24 free fermions in a floor plan of twelve rectangles

· · · A ·
· · · B C
D E F G H
I J K L ·

The lettered columns are 1, 3, 2, 1 and 1 wide, and the rows, from the top, 1, 1, 2 and 1 high. Spinless fermions fill the lowest 24 levels λₙ of the continuum −∇² in their union, which has hard walls. Bound each level and the total energy. Which particle numbers close a shell?

Bounds, including those on the gaps between levels, are rounded outwards (lower ones down, upper ones up). Gaps and percentages come from the printed bounds.

With area 26, the Li–Yau bound on the sum is 2π×24²/26 ≥ 139.1. Cutting the region into rectangles, and freeing each side that isn't entirely wall, lowers every level. A rectangle's levels are π² times the sum of (half-waves/length)² along x and y:

piece | size | hard on | levels/π²
A | 1×1 | left, right, top | 1 + (1/2)² = 5/4; too high: 1 + (3/2)² = 13/4
BCGH | 2×3 | right | (1/4)² + 0 = 1/16; (1/4)² + (1/3)² = 25/144; (1/4)² + (2/3)² = 73/144; (3/4)² + 0 = 9/16; (3/4)² + (1/3)² = 97/144; (3/4)² + (2/3)² = 145/144; (1/4)² + 1 = 17/16; too high: (3/4)² + 1 = 25/16
DEFIJK | 6×3 | left, bottom, top | (1/12)² + (1/3)² = 17/144; (1/4)² + (1/3)² = 25/144; (5/12)² + (1/3)² = 41/144; (1/12)² + (2/3)² = 65/144; (7/12)² + (1/3)² = 65/144; (1/4)² + (2/3)² = 73/144; (5/12)² + (2/3)² = 89/144; (3/4)² + (1/3)² = 97/144; (7/12)² + (2/3)² = 113/144; (11/12)² + (1/3)² = 137/144; (1/12)² + 1 = 145/144; (3/4)² + (2/3)² = 145/144; (1/4)² + 1 = 17/16; (5/12)² + 1 = 169/144; (11/12)² + (2/3)² = 185/144; (13/12)² + (1/3)² = 185/144; too high: (7/12)² + 1 = 193/144
L | 1×1 | right, bottom | (1/2)² + (1/2)² = 1/2; too high: (1/2)² + (3/2)² = 5/2

Hard partitions raise every level:

piece | size | levels/π²
AB | 1×2 | 1 + (1/2)² = 5/4; too high: 1 + 1 = 2
CH | 1×3 | 1 + (1/3)² = 10/9; 1 + (2/3)² = 13/9; too high: 1 + 1 = 2
DEFGIJKL | 7×3 | (1/7)² + (1/3)² = 58/441; (2/7)² + (1/3)² = 85/441; (3/7)² + (1/3)² = 130/441; (4/7)² + (1/3)² = 193/441; (1/7)² + (2/3)² = 205/441; (2/7)² + (2/3)² = 232/441; (5/7)² + (1/3)² = 274/441; (3/7)² + (2/3)² = 277/441; (4/7)² + (2/3)² = 340/441; (6/7)² + (1/3)² = 373/441; (5/7)² + (2/3)² = 421/441; (1/7)² + 1 = 50/49; (2/7)² + 1 = 53/49; 1 + (1/3)² = 10/9; (6/7)² + (2/3)² = 520/441; (3/7)² + 1 = 58/49; (4/7)² + 1 = 65/49; (8/7)² + (1/3)² = 625/441; 1 + (2/3)² = 13/9; (5/7)² + 1 = 74/49; (6/7)² + 1 = 85/49; too high: (8/7)² + (2/3)² = 772/441

Crouzeix–Raviart levels μₙ on triangles of diameter at most h give 1/λₙ ≤ 1/μₙ + (0.1893h)² (Liu). This proves λ₂₆ ≥ 16.3, which lets the Lehmann–Goerisch method turn 25 piecewise polynomial Ritz functions into lower bounds. Level by level, there are four lower bounds and two upper ones:

n | ≥ cut | ≥ enclosing 8×5 box | ≥ Liu | ≥ Lehmann | ≤ Ritz | ≤ partitioned
1 | 0.61 | 0.54 | 1.26 | 1.26426 | 1.26427 | 1.30
2 | 1.16 | 1.01 | 1.74 | 1.75522 | 1.75523 | 1.91
3 | 1.71 | 1.73 | 2.50 | 2.51281 | 2.51282 | 2.91
4 | 1.71 | 1.78 | 3.39 | 3.40847 | 3.40848 | 4.32
5 | 2.81 | 2.19 | 4.39 | 4.42545 | 4.42547 | 4.59
6 | 4.45 | 2.86 | 4.61 | 4.63689 | 4.63690 | 5.20
7 | 4.45 | 2.96 | 5.21 | 5.24097 | 5.24098 | 6.14
8 | 4.93 | 3.70 | 5.73 | 5.78356 | 5.78359 | 6.20
9 | 5.00 | 4.04 | 6.20 | 6.24629 | 6.24630 | 7.61
10 | 5.00 | 4.16 | 6.92 | 6.98780 | 6.98782 | 8.35
11 | 5.55 | 4.25 | 7.51 | 7.57922 | 7.57924 | 9.43
12 | 6.09 | 4.94 | 8.50 | 8.58698 | 8.58701 | 10.08
13 | 6.64 | 5.43 | 9.14 | 9.24645 | 9.24650 | 10.68
14 | 6.64 | 5.94 | 9.92 | 10.02797 | 10.02803 | 10.97
15 | 7.74 | 6.02 | 10.23 | 10.36645 | 10.36655 | 10.97
16 | 9.38 | 6.47 | 10.46 | 10.58480 | 10.58488 | 11.64
17 | 9.93 | 6.93 | 10.94 | 11.06847 | 11.06857 | 11.69
18 | 9.93 | 7.13 | 11.34 | 11.48031 | 11.48043 | 12.34
19 | 9.93 | 7.40 | 11.59 | 11.73381 | 11.73394 | 13.10
20 | 10.48 | 7.70 | 12.46 | 12.61775 | 12.61796 | 13.99
21 | 10.48 | 7.95 | 13.41 | 13.59411 | 13.59449 | 14.26
22 | 11.58 | 8.78 | 13.47 | 13.67878 | 13.67931 | 14.26
23 | 12.33 | 9.10 | 14.23 | 14.43492 | 14.43568 | 14.91
24 | 12.67 | 9.13 | 14.64 | 14.88801 | 14.88953 | 17.13

Below, bracketing sums the cut and partitioned columns, and the finer Liu row and the last row sum theirs. The other rows are separate runs. Rows with a polynomial degree use Lehmann–Goerisch and Ritz, on meshes that are plain or graded towards the re-entrant corners. Liu's totals are compared with the last upper bound.

method | size | total ≥ | total ≤ | gap/upper | time
bracketing | 4 and 3 pieces | 161 | 224 | 28% | –
Liu, h = 0.56 | 584 edges | 172.7 | – | 15% | 0.2 s
Liu, h = 0.14 | 9680 edges | 199.7 | – | 1.2% | 2.9 s
degree 2 | 177 functions | no bound, as Ritz value 25 is 17.16 | 211.2 | – | 20 ms
degree 3 | 418 functions | 198.1 | 203.0 | 2.4% | 80 ms
degree 3, graded | 724 functions | 199.8 | 202.7 | 1.4% | 0.1 s
degree 5, graded | 2946 functions | 202.1497 | 202.1540 | 0.0021% | 0.5 s

With λ₂₅ ≥ 15.59729, the lower bounds' mean spacing is 0.597. The widest proved gaps follow four particles (at least 1.01, or 1.7 spacings), eleven particles (at least 1.00, or 1.7 spacings) and 20 particles (at least 0.976, or 1.6 spacings). Even the narrowest, after 21 particles, is at least 0.084, so all 24 levels are simple.